Ground-state bootstrap of three coupled Kerr oscillators with two-photon driving

Bosonic modes a, b and c have, with no cut-off on the number of quanta,
  H = a†²a² + 2a†a + 2b†²b² − b†b + 2c†²c² − 2c†c − 0.5(c†² + c²) + 2(a†b† + ab) − 0.5(b†c + c†b) + 0.5(a†c + c†a).
Bound its lowest eigenvalue E₀ on both sides.

Bounds, including derived ones, are rounded outwards (lower ones down, upper ones up). Widths and growth factors come from the printed numbers.

Means are taken in a ground state, averaged over (a, b, c) → (−a, −b, −c) and complex conjugation, so they are real. The equations of motion are
  [a, H] = 2a†a² + 2a + 2b† + 0.5c
  [b, H] = 4b†b² + 2a† − b − 0.5c
  [c, H] = 4c†c² + 0.5a − 0.5b − c† − 2c
Stationarity, ⟨[O, H]⟩ = 0, gives
  O = a²: 4⟨a†a³⟩ + 6⟨a²⟩ + 4⟨b†a⟩ + ⟨ac⟩ = 0
  O = a†b: −2⟨a†b†a²⟩ + 4⟨b†²ab⟩ + 2⟨a²⟩ − 3⟨b†a⟩ − 0.5⟨c†a⟩ − 2⟨b²⟩ − 0.5⟨c†b⟩ = 0
  O = ab: 2⟨a†a²b⟩ + 4⟨b†ab²⟩ + 2⟨a†a⟩ + ⟨ab⟩ − 0.5⟨ac⟩ + 2⟨b†b⟩ + 0.5⟨bc⟩ + 2 = 0
  O = b²: 8⟨b†b³⟩ + 4⟨b†a⟩ + 2⟨b²⟩ − ⟨bc⟩ = 0
  O = c²: 8⟨c†c³⟩ + ⟨ac⟩ − ⟨bc⟩ − 2⟨c†c⟩ − 1 = 0
No operator lowers the ground energy, so ⟨O†[H, O]⟩ ≥ 0:
  O = a: −2⟨a†²a²⟩ − 2⟨a†a⟩ − 2⟨ab⟩ − 0.5⟨c†a⟩ ≥ 0
  O = a†: 2⟨a†²a²⟩ + 6⟨a†a⟩ + 2⟨ab⟩ + 0.5⟨c†a⟩ + 2 ≥ 0
  O = b: −4⟨b†²b²⟩ − 2⟨ab⟩ + ⟨b†b⟩ + 0.5⟨c†b⟩ ≥ 0
  O = b†: 4⟨b†²b²⟩ + 2⟨ab⟩ + 7⟨b†b⟩ − 0.5⟨c†b⟩ − 1 ≥ 0
  O = a†a: −2⟨ab⟩ − 0.5⟨c†a⟩ ≥ 0
  O = a†b: 2⟨a†²b†a²b⟩ − 4⟨a†b†²ab²⟩ − 2⟨a†a²b⟩ + 7⟨a†b†ab⟩ + 0.5⟨a†c†ab⟩ + 2⟨b†ab²⟩ + 0.5⟨b†c†ab⟩ − 4⟨b†²b²⟩ − 4⟨ab⟩ + 3⟨b†b⟩ + 0.5⟨c†b⟩ ≥ 0

By themselves, squares O†O with O above degree 2 add nothing, since their leading terms can't cancel. They count in the rows that impose both ⟨O†O⟩ ≥ 0 and ⟨O†[H, O]⟩ ≥ 0. The table has the least and greatest ⟨H⟩ that the constraints allow, for all O up to a degree, from exactly checked semidefinite duals. The width between them is relative to 2.11, the best upper bound's gain over the best coherent state, whose energy is about −3.411.

constraints | free moments | lower | upper | width | seconds
squares only | 78 | −5.76 | none | — | 0.1
both, degree 2 | 144 | −5.75 | −2.08 | 1.7 | 0.6
both, degree 3 | 502 | −5.608 | −4.97 | 0.30 | 64

A trial state with 18 oscillator states a mode gives E₀ ≤ −5.523. With constraints left out at degree 3, each bound's distance from the opposite end of the best interval, [−5.608, −5.523], grows by the factor in brackets:

restriction | lower | upper
O above degree 2 only annihilates | −5.74 (×2.6) | −2.80 (×4.4)
O above degree 2 has at most one creation operator | −5.66 (×1.6) | −3.92 (×2.6)
no O above degree 2 mixes modes | −5.74 (×2.6) | −3.48 (×3.3)
⟨O†[H, O]⟩ ≥ 0 only to degree 2, stationarity kept | −5.608 (×1.0) | −4.14 (×2.3)
⟨O†O⟩ only to degree 2 | −5.72 (×2.3) | −4.31 (×2.0)

With ⟨H⟩ at most the trial state's energy, the constraints bound other means, beside uncertified values.

mean of | certified at degree 3 | an optimum with squares only
a†a | [0.47, 0.79] | 0.62
b†b | [0.98, 1.25] | 1.13
c†c | [1.12, 1.29] | 1.25
a†²a² | [0.17, 0.34] | 0.23
a†² + a² | [0.38, 0.62] | 0.47
a†b + b†a | [−0.86, −0.49] | −0.62
a†b† + ab | [−2.11, −1.82] | −2.00
a†b†ab | [0.85, 1.15] | 1.04

The best coherent state, rounded to a = 0.7, b = −0.9 and c = −1, gives E₀ ≤ −3.397. On the Fock states |0, 0, 2⟩, |0, 1, 1⟩, |1, 1, 0⟩, |1, 1, 2⟩, |1, 2, 1⟩,
  H = [0, −0.5√2, 0, 2, 0; −0.5√2, −3, 0.5, 0, 2√2; 0, 0.5, 1, −0.5√2, 0; 2, 0, −0.5√2, 1, −1; 0, 2√2, 0, −1, 2],
and the vector (0.24, 1, −0.11, −0.18, −0.46) gives E₀ ≤ −4.5. The ratio ⟨a†²a²⟩/⟨a†a⟩² is in [0.2, 1.6], which doesn't decide between bunching and antibunching.